Local energies of the spin-(½, ½, 1) Heisenberg branched chain with rhombic anisotropy and a field along z

Each cell n ∈ ℤ has spins aₙ, bₙ and cₙ of lengths ½, ½ and 1 (ħ = 1), and

H = Σₙ [−aₙ·cₙ − cₙ·aₙ₊₁ + aₙ·bₙ − [(cˣₙ)² − (cʸₙ)²] − 1.5 (aᶻₙ + bᶻₙ + cᶻₙ)].

Bound the ground-state energy per cell, e, by Barta's inequality with Jastrow functions.

Bounds are rounded outwards (lower ones down, upper ones and ⟨H⟩ up), but a fraction's decimal after ≈ is rounded to the nearest. Gaps come from the printed bounds.

Turning every bₙ by π about z leaves no positive off-diagonal element. The ground state is then nonnegative, so for any ψ > 0, e is an average of the local energy Hψ/ψ per cell over configurations, and at least its minimum. For spins of length s and z component m, put ψ = φ Π √binomial(2s, s + m). A step from m to m ± 1 then contributes s ∓ m in place of a square root. A pattern lists the sites in the order a₁, b₁, c₁, a₂, … and repeats. In patterns, +, 0 and − are m = 1, 0 and −1.

For φ = 1 the local energy is −4.75 on ↑↑+, −2.25 on ↑↑0, −1.75 on ↑↑− and −4.25 on ↑↓+, and a search of all patterns finds nothing lower than −4.75.

For φ = Πₙ u^(aᶻₙ) v^(bᶻₙ) w^(cᶻₙ) t^((cᶻₙ)²), lowering aᶻₙ and raising cᶻₙ multiplies φ by u⁻¹ w t^(2cᶻₙ + 1); lowering cᶻₙ and raising aᶻₙ₊₁, by u w⁻¹ t^(−2cᶻₙ + 1); lowering aᶻₙ and raising bᶻₙ, by u⁻¹ v; lowering cᶻₙ twice, by w⁻² (with the values before the move).

pattern | local energy | at u = 5/3, v = 3, w = 2, t = 2
↑↑+ | −3.75 − w⁻² | −4.0000
↑↑0 | −1.25 − u⁻¹wt | −3.6500
↑↑− | 1.25 − 2u⁻¹wt⁻¹ − w² | −3.9500
↑↓+ | −2.75 − 0.5u⁻¹v − w⁻² | −3.9000
↑↓0 | −0.25 − u⁻¹wt − 0.5u⁻¹v | −3.5500
↓↑− | 0.25 − w² − 0.5uv⁻¹ | −4.0278

Each piece of the local energy depends on at most three consecutive spins, so a configuration is a path through overlapping words, and the lowest is a cycle. The table shows a few, including the lowest from a search of them all, the pattern ↓↑−, so e ≥ −145/36 ≈ −4.0278.

A matrix-product state of bond dimension 16 gives e ≤ −3.95158. Each row below optimizes one factor for every product of z components of its type. Distances count places in the order above. The factors printed above were simplified, so a row of the same type can do better. A gap is the distance to −3.95158 as a fraction of |e| ≈ 3.95158.

products | factors | e ≥ | gap | some lowest patterns | ⟨H⟩ in ψ | time
one site | 4 | −4.00001 | 1.2% | ↑↑+, ↑↑0, ↑↑− | −3.362 | 0.03 s
pairs, distance ≤ 1 | 7 | −3.968 | 0.42% | ↑↑+, ↑↑−, ↑↓+ | −3.755 | 0.05 s
pairs, distance ≤ 2 | 10 | −3.968 | 0.42% | ↑↑+, ↑↑−, ↓↑0 | −3.778 | 0.06 s
pairs, distance ≤ 3 | 13 | −3.9576 | 0.15% | ↑↑+, ↑↑+↑↑−, ↑↑0↓↑0 | −3.828 | 0.3 s
pairs, distance ≤ 4 | 16 | −3.9574 | 0.15% | ↑↑+, ↑↑−, ↑↑+↑↑− | −3.830 | 1 s
degree ≤ 4, distance ≤ 1 | 9 | −3.962 | 0.26% | ↑↑+, ↑↑−, ↑↑+↓↑0↑↓+ | −3.826 | 0.1 s
degree ≤ 4, distance ≤ 2 | 20 | −3.9569 | 0.13% | ↑↑+, ↑↑−, ↑↓0 | −3.884 | 0.9 s

So local energies and that state give −3.9569 ≤ e ≤ −3.95158. The lower bound comes from the optimized factors of the row “degree ≤ 4, distance ≤ 2”, by a separate certificate that is not printed. For comparison, locally translation-invariant density matrices on seven spins give e ≥ −3.95187 (0.6 s), a gap of 0.00029, which is 18 times narrower than the 0.00532 of local energies. Altogether, with those density matrices, −3.95187 ≤ e ≤ −3.95158.